Quantum bond vibrations in a C₂₀H₁₄ skeleton with one five-membered ring and three seven-membered rings

In a Su–Schrieffer–Heeger model without Coulomb terms, 20 π electrons in all, each of spin ½, move on 20 carbon atoms, bonded along 1–2–3–4–5–6–7–8–9–10–4, 1–5, 8–15–14–13–12–11–9, 11–20–19–18–17–16–12. The one-electron matrix h has −t on each of the 23 bonds, and each t is the coordinate of its own untruncated oscillator, with the potential (t − 1)²/κ and the quantum ω. In units of an unstrained bond's hopping, κ = 0.8 and ω = 0.1. Enclose the ground energy E, counted from the free oscillators' zero-point energy.

Bounds are rounded outwards (lower ones down, upper ones up), and both terms of a bond's energy are rounded so as to lower it. The tables' gaps come from the printed numbers.

At t = 1, det(x + h) = x²⁰ − 23x¹⁸ + 221x¹⁶ − 2x¹⁵ − 1156x¹⁴ + 26x¹³ + 3595x¹² − 122x¹¹ − 6814x¹⁰ + 244x⁹ + 7761x⁸ − 160x⁷ − 5042x⁶ − 78x⁵ + 1668x⁴ + 110x³ − 214x² − 22x + 5. The occupied Hückel levels are −2.450, −2.205, −1.864, −1.587, −1.500, −1.208, −1.162, −0.905, −0.487, −0.116, which before rounding give −26.970. A Lewis structure that doubles 1–5, 2–3, 4–10, 6–7, 8–15, 9–11, 12–16, 13–14, 17–18, 19–20, at t = 1.8, gives E ≤ −10·2.8 = −28.

At any geometry the electrons' energy is at least −tr|X|, with X = h − μ, and tr|X| ≤ tr(A + XA⁻¹X)/2 for every matrix A > 0. That is quadratic in the t's, so H lies above a set of softened harmonic oscillators. For μ = 0 and a diagonal A, each atom adds −A/2. A bond gains −ct², with c the mean of 1/A on its two atoms, and its ground energy is −c/(1 − κc) + (ω/2)(√(1 − κc) − 1).
A = 2.3, as in McClelland's bound, gives E ≥ −20·1.15 − 23(0.6667 + 0.0097) = −38.5572. Better, take A = 2.2 on the 14 atoms with two bonds and 2.6 on the six atoms with three bonds:
nine bonds of type 2–2: c = 5/11, 1 − κc = 7/11, energy −0.7143 − 0.0102
ten bonds of type 2–3: c = 60/143, 1 − κc = 95/143, energy −0.6316 − 0.0093
four bonds of type 3–3: c = 5/13, 1 − κc = 9/13, energy −0.5556 − 0.0084
So E ≥ −(14·2.2 + 6·2.6)/2 − 9·0.7245 − 10·0.6409 − 4·0.564 = −38.3855.

From above, relaxing the bonds to t = 1 + κp, with p the bond order, moves the levels to −3.53, −3.21, −2.76, −2.36, −2.24, −1.81, −1.77, −1.29, −0.77, −0.23, at an elastic cost of 6.507. From the unrounded levels, that determinant gives E ≤ −33.443, and mixing in states with one phonon and one electron–hole pair gives E ≤ −33.538 (30 ms). The unrounded levels' HOMO–LUMO gap goes from 0.409 to 0.669. The tables give upper minus lower bound relative to the upper bound's gain over Hückel, here 6.568. The choice A = |X|, with μ at the Fermi level, makes the inequality exact at one geometry. At the relaxed one its diagonal is 1.92, 1.99, 1.91, 2.24, 2.22, 1.92, 1.93, 2.20, 2.21, 1.84, 2.17, 2.20, 1.86, 1.96, 1.85, 1.88, 1.95, 1.90, 1.95, 1.87. The first two rows are worked above, and the last bound is a separate certificate with a full matrix A.
A | E ≥ | gap
a number | −38.5572 | 76%
by number of bonds | −38.3855 | 74%
|X| with every t ≈ 1.47 | no bound: the oscillators are unstable | undefined
|X| at the relaxed geometry | no bound: the oscillators are unstable | undefined
optimized (40 ms) | −33.911 | 5.7%

The optimized A leaves frequencies of 0.32 to 0.83 times ω. Against the determinant it loses 0.468, 8.1% of that in the potential's minimum and 91.9% in zero-point energy, while the phonon admixture gains 0.095. Uncertified:
bonds | Hückel p | relaxed t | mean t in the lower bound
1–2 | 0.65 | 1.52 | 1.51
1–5 | 0.59 | 1.49 | 1.49
2–3 | 0.65 | 1.52 | 1.52
3–4 | 0.59 | 1.49 | 1.47
4–5 | 0.45 | 1.36 | 1.34
4–10 | 0.54 | 1.40 | 1.42
5–6, 7–8 | 0.53 | 1.40 | 1.40
6–7 | 0.73 | 1.61 | 1.60
8–9 | 0.47 | 1.36 | 1.36
8–15 | 0.58 | 1.48 | 1.47
9–10 | 0.67 | 1.58 | 1.54
9–11 | 0.42 | 1.28 | 1.31
11–12 | 0.50 | 1.39 | 1.38
11–20 | 0.63 | 1.54 | 1.51
12–13 | 0.55 | 1.45 | 1.44
12–16 | 0.53 | 1.41 | 1.41
13–14 | 0.66 | 1.54 | 1.53
14–15 | 0.64 | 1.50 | 1.50
16–17 | 0.70 | 1.59 | 1.57
17–18 | 0.59 | 1.44 | 1.45
18–19 | 0.67 | 1.57 | 1.54
19–20 | 0.62 | 1.46 | 1.47

one change | range of relaxed t | E ≥, relaxed A | E ≥, optimized A | E ≤ | gap
ω = 0.03 | as above | unstable | −33.596 | −33.473 | 1.9%
ω = 0.3 | as above | unstable | −34.701 | −33.691 | 15%
ω = 0.5 | as above | unstable | −35.409 | −33.816 | 23%
ω = 1 | as above | unstable | −36.994 | −34.059 | 41%
κ = 0.1 | 1.04 to 1.07 | −27.848 | −27.847 | −27.792 | 6.7%
κ = 0.2 | 1.08 to 1.15 | −28.723 | −28.719 | −28.614 | 6.4%
κ = 0.3 | 1.12 to 1.22 | −29.597 | −29.588 | −29.435 | 6.2%
κ = 1.2 | 1.38 to 2.02 | unstable | −37.385 | −36.842 | 5.5%
κ = 1.5 | 1.45 to 2.33 | unstable | −40.031 | −39.377 | 5.3%